Anticommutation bounds for Ising bonds with mixed axes in a field on a 9-site fragment of the body-centred cubic lattice

With Pauli matrices X, Y, Z on 9 sites, H is the sum of
XᵢXⱼ on i–j = 1–3, 1–4, 2–3, 2–4, 5–9, 6–9, 7–9, 8–9
ZᵢZⱼ on i–j = 3–5, 3–6, 3–7, 3–8, 4–7, 4–8
−Zᵢ on every site
Bound its lowest eigenvalue E₀.

Bounds, including those on the stars' eigenvalues, are rounded outwards (lower ones down, upper ones up). Percentages come from the printed bounds.

The 23 terms alone give E₀ ≥ −23×1 = −23. If strings P anticommute in pairs, (Σ cP)² = Σ c². Split H into such groups, and add up their minima:
  X₁X₃ + Z₃Z₈ ≥ −√2
  X₁X₄ + Z₄Z₇ ≥ −√2
  X₂X₃ + Z₃Z₆ ≥ −√2
  X₂X₄ + Z₄Z₈ ≥ −√2
  X₅X₉ − Z₅ ≥ −√2
  X₆X₉ − Z₆ ≥ −√2
  X₇X₉ − Z₇ ≥ −√2
  X₈X₉ − Z₈ ≥ −√2
  the 7 terms left, one by one, ≥ −7
So E₀ ≥ −8×√2 − 7×1 ≥ −18.314.

Halving some terms between two groups does better:
  0.5X₁X₃ + Z₃Z₅ ≥ −√1.25
  0.5X₁X₃ + Z₃Z₇ ≥ −√1.25
  0.5X₁X₄ − Z₁ ≥ −√1.25
  0.5X₁X₄ − Z₄ ≥ −√1.25
  X₂X₃ − Z₃ ≥ −√2
  0.5X₂X₄ + Z₄Z₈ ≥ −√1.25
  0.5X₂X₄ − Z₂ ≥ −√1.25
  0.5X₅X₉ − Z₅ ≥ −√1.25
  0.5X₅X₉ − Z₉ ≥ −√1.25
  0.5X₆X₉ + Z₃Z₆ ≥ −√1.25
  0.5X₆X₉ − Z₆ ≥ −√1.25
  0.5X₇X₉ + Z₄Z₇ ≥ −√1.25
  0.5X₇X₉ − Z₇ ≥ −√1.25
  0.5X₈X₉ + Z₃Z₈ ≥ −√1.25
  0.5X₈X₉ − Z₈ ≥ −√1.25
So E₀ ≥ −14×√1.25 − √2 ≥ −17.067.

Or split H into stars, each with the field on a site and half of each of its bonds. Their lowest eigenvalues are at least −1.415 for {1,2}, −3.163 for {3}, −2.237 for {4,9}, −1.582 for {5,6} and −2.062 for {7,8}, so E₀ ≥ −17.755.

From above, take a stabilizer state with Z₁ = Z₂ = Z₅ = Z₆ = Z₇ = Z₈ = Z₉ = +1 and Z₃Z₅ = Z₄Z₇ = −1. Then Z₃Z₆ = Z₃Z₅·Z₅·Z₆ = −1, Z₃Z₇ = Z₃Z₅·Z₅·Z₇ = −1, Z₃Z₈ = Z₃Z₅·Z₅·Z₈ = −1, Z₄Z₈ = Z₄Z₇·Z₇·Z₈ = −1, Z₃ = Z₃Z₅·Z₅ = −1 (frustrated) and Z₄ = Z₄Z₇·Z₇ = −1 (frustrated). The other 8 terms average 0, as each anticommutes with one of these (X₁X₃ with Z₁, X₁X₄ with Z₁, X₂X₃ with Z₂, X₂X₄ with Z₂, X₅X₉ with Z₅, X₆X₉ with Z₆, X₇X₉ with Z₇, X₈X₉ with Z₈). So E₀ ≤ −13×1 + 2×1 = −11.

Diagonalization certifies −12.50503 ≤ E₀ ≤ −12.50502. Relative to that upper bound, the groups are 36% off, the stars 42% and the stabilizer state 12%. A moment bound minimizes ⟨H⟩ requiring only ⟨O†O⟩ ≥ 0, for O in the span of 1 and:
  the 27 single Paulis (42 moments after symmetry): E₀ ≥ −15.595, 25% off
  the 23 terms, knowing only which anticommute (Lovász): E₀ ≥ −17.001, 36% off
  the terms, with their true products (82 moments): E₀ ≥ −13.509, 8.0% off
  + all strings on a site or bond (267 moments, 0.2 s): E₀ ≥ −12.5120, 0.056% off
  + products of touching terms (429 moments, 0.4 s): E₀ ≥ −12.5075, 0.020% off
  + products of any two terms (927 moments, 5 s): E₀ ≥ −12.50503, <0.001% off

Uncertified means of each type of term:
term | Lovász | last relaxation | a ground state
XX | −0.471 | −0.415 | −0.415
ZZ | −0.882 | −0.780 | −0.780
Z | 0.882 | 0.500 | 0.500